Glauber dynamics of the hard-core gas on the Lieb lattice

Every site of the Lieb lattice (each corner site has 4 neighbours; each edge site has 2 neighbours) has a particle (●) or none (○). A configuration's weight has a factor 0 per bond with both ends occupied, 1/3 per particle on corner sites and 3/2 per particle on edge sites. At rate 1 each site is redrawn given the rest. Bound the generator's least nonzero decay rate Δ, for all large periodic systems whose sides are multiples of 6 cells.

All bounds and ranges are rounded outwards (lower limits down, upper ones up). The percentage width comes from the printed bounds.

Dobrushin's bound. A one-site difference between two coupled copies heals at rate 1. It spreads to a neighbour no faster than its influence, the total variation by which it changes that neighbour's law. So Δ ≥ 1 − Σ influence. Throughout, outside neighbours are treated as independent, even if shared or adjacent, which only adds cases. A site's law, as one neighbour (the partner) changes, with one row for each value of its odds:
other neighbours | odds ●:○ without the partner | P(●) if the partner is ●, ○ | influence
corner site:
●●● | 0:1 | 0, 0 | 0
○○○ | 1:3 | 0, 1/4 | 1/4
edge site:
● | 0:1 | 0, 0 | 0
○ | 3:2 | 0, 3/5 | 3/5
Here weighting corner and edge sites 7:3 multiplies each term by the neighbour's weight over the site's, and 1 − max((12/7)·3/5, (14/3)·1/4) is −1/6, so it fails.

Pairs. Minus the generator is a sum H of projectors hₓ = 1 − (conditional average over site x), which commute unless adjacent, so H² ≥ H + Σ{h,h′} over bonds. Also {h,h′} ≥ −c(th + h′/t) for any t > 0, with c the two sites' maximal correlation given the rest. The largest distinct values:
their odds without each other | joint weights | c²
1:3, 3:2 | [[0,2], [9,6]] | 18²/(2·15·9·8) = 3/20
So c ≤ 0.3873. Then weighting corner and edge sites 7:5 multiplies each term by the neighbour's weight over the site's, and 1 − max((20/7)·0.3873, (14/5)·0.3873) is about −0.11, so it fails.

Clusters. A semidefinite program shares the products in H² among the bonds and the connected sets of k sites, so that each set's Σb{h,h′} + Σah is ≥ 0 for every boundary. Then Δ ≥ 1 − Σa, summed over the sets that contain a site.
k | shapes | boundary cases | Δ ≥ (each a constant) | Δ ≥ (each a depends on the neighbours) | unknowns in the latter | seconds
2 | 1 | 3 | fails (≈ −0.095) | fails (≈ −0.095) | 2 | 0.01
3 | 2 | 11 | 0.225 | 0.225 | 10 | 0.02
4 | 2 | 18 | 0.364 | 0.364 | 16 | 0.1
5 | 4 | 36 | 0.434 | 0.434 | 35 | 0.1
Without the positive products of non-neighbours, k = 5 gives 0.0426.

Upper bound. Δ ≤ ⟨H²⟩/⟨H⟩ for any test function. Take Σεₓuₓ, with u = 1, 0 on ●, ○ and ε alternating in sign, of size 4:1 on corner and edge sites. With dₓ = hₓuₓ, the ratio is 1 + 2Σ_bonds Re(ε*ε′)⟨dd′⟩/Σ_sites |ε|²⟨d²⟩. Each average lies between its extremes over all boundary conditions of a surrounding patch:
patch | ⟨d²⟩ corner | ⟨d²⟩ edge | ⟨dd′⟩ | Δ ≤
6 sites (0.01 s) | 0.006 to 0.102 | 0.183 to 0.238 | 0.0033 to 0.053 | 0.950
10 sites (0.02 s) | 0.0063 to 0.0121 | 0.197 to 0.236 | 0.0033 to 0.0264 | 0.842
14 sites (0.03 s) | 0.0064 to 0.0121 | 0.229 to 0.236 | 0.00369 to 0.00612 | 0.823
20 sites (0.6 s) | 0.0065 to 0.0121 | 0.234 to 0.236 | 0.00381 to 0.00517 | 0.817
Per cell, the last is 1 + (−32·0.00381)/(16·0.0121 + 2·0.236). So 0.434 ≤ Δ ≤ 0.817, a width of 47% of the upper bound.